Replacing the long-range repulsion in a 10-dot piece of the square lattice by a short-range lower bound

The dots, with one orbital each, lie on a square grid:

     1   2   3
 4   5       6   7
     8   9  10

The 10 nearest-neighbour bonds are 1–2–3, 4–5, 6–7, 8–9–10, 1–5, 3–6, 5–8 and 6–10. The Hamiltonian is H = −t Σ hᵢⱼ + U Σ nᵢ↑nᵢ↓ + Σ Vᵢⱼnᵢnⱼ, where hᵢⱼ = Σσ (c†ᵢσ cⱼσ + h.c.) hops along a bond. Here t = 1 and U = 6, so energies are in units of t. The last sum has each pair of dots once. At r spacings apart, Vᵢⱼ is 2/r rounded to 0.01.

E₀ is the lowest energy of this finite extended Hubbard model with four electrons. How much of the repulsion can a short-range model keep, while staying below it as an operator?

Bounds are rounded outwards (lower ones down, upper ones up), and the uniform repulsion W is rounded down. Errors come from the printed numbers.

Up to one-body terms the repulsion is ½Σᵢⱼ Vᵢⱼnᵢnⱼ, with Vᵢᵢ = U. Its rows for inequivalent dots are:
dot 1: 6.00, 2.00, 1.00, 1.41, 2.00, 0.89, 0.63, 1.00, 0.89, 0.71
dot 2: 2.00, 6.00, 2.00, 0.89, 1.41, 1.41, 0.89, 0.89, 1.00, 0.89
dot 4: 1.41, 0.89, 0.63, 6.00, 2.00, 0.67, 0.50, 1.41, 0.89, 0.63
dot 5: 2.00, 1.41, 0.89, 2.00, 6.00, 1.00, 0.67, 2.00, 1.41, 0.89

Put xᵢ = nᵢ − ρᵢ, with ρ = (0.41, 0.27, 0.41, 0.45, 0.46, 0.46, 0.45, 0.41, 0.27, 0.41) rounded from the symmetry-averaged density of H's numerical ground state and adjusted so that Σxᵢ = 0; all eigenvalues below are on such neutral vectors. If V − W is positive semidefinite on them, dropping ½x·(V − W)x can only lower the energy. This is Onsager's argument, and it leaves the repulsion W and a one-body potential. The simpler model's ground state, tried in the full H, also gives an upper bound. A uniform on-site W can be as large as V's least eigenvalue, 3.477, whose charge pattern is (0.37, −0.37, 0.37, −0.06, −0.30, −0.30, −0.06, 0.37, −0.37, 0.37). With W = 3.47, the dropped term's mean in H's numerical ground state is spread over V's eigenvectors as follows.

eigenvalue v | ⟨x²⟩ along it | ½(v − 3.47)⟨x²⟩
3.477 | 0.3773 | 0.001
3.515 | 0.4018 | 0.009
3.569 | 0.3209 | 0.016
3.851 | 0.3815 | 0.073
4.343 | 0.3189 | 0.139
4.710 | 0.3031 | 0.188
5.133 | 0.2129 | 0.177
6.721 | 0.1326 | 0.216
7.932 | 0.0787 | 0.176

A small semidefinite program then chooses, for each of three ranges, a W that is positive semidefinite on neutral vectors and makes that mean nearly least, and V − W ⪰ 0 is checked exactly after rounding. The table has one entry of each symmetry class where some W isn't 0.

dot or pair | V | W on-site | W up to one bond | W up to two bonds
1 | 6.00 | 3.57 | 4.23 | 5.19
2 | 6.00 | 3.22 | 4.89 | 4.51
4 | 6.00 | 4.35 | 4.34 | 5.35
5 | 6.00 | 3.33 | 3.25 | 4.87
1–2 | 2.00 | 0 | 0.88 | 0.90
1–5 | 2.00 | 0 | 0.15 | 1.10
4–5 | 2.00 | 0 | −0.09 | 1.20
1–3 | 1.00 | 0 | 0 | 0.20
1–4 | 1.41 | 0 | 0 | 0.77
1–8 | 1.00 | 0 | 0 | 0.29
2–5 | 1.41 | 0 | 0 | 0.29

Each interacting model's energy is certified by Cholesky factorization in every spin sector, in about 0.3 s. The best determinant found, which breaks spin symmetry with |n↑ − n↓| up to 0.53, gives 0.431, which is 0.303 above the last row's upper bound. Errors are measured from that bound, as shares of this correlation energy.

W | largest eigenvalue of V − W | dropped term's mean in H's state | Σ⟨nᵢ↑nᵢ↓⟩ in the simpler model | E₀ ≥ | E₀ ≤ | lower bound's error
none (Hartree) | 7.93 | 5.380 | 0.59 | −6.107 | 2.903 | 2058%
uniform on-site | 4.46 | 0.995 | 0.11 | −0.950 | 0.235 | 356%
on-site | 4.23 | 0.813 | 0.09 | −0.790 | 0.283 | 303%
up to one bond | 3.96 | 0.468 | 0.07 | −0.377 | 0.205 | 167%
up to two bonds | 0.67 | 0.107 | 0.09 | 0.018 | 0.130 | 36%
all of V | 0.00 | 0.000 | 0.08 | 0.127 | 0.128 | –

Cutting V off in the fluctuations x, while keeping the one-body potential, isn't safe. Taking U alone or U and the bonds' Vᵢⱼ as W leaves least eigenvalues of −2.52 and −2.36 in V − W, and gives energies of about 2.220 and 0.358, both above E₀.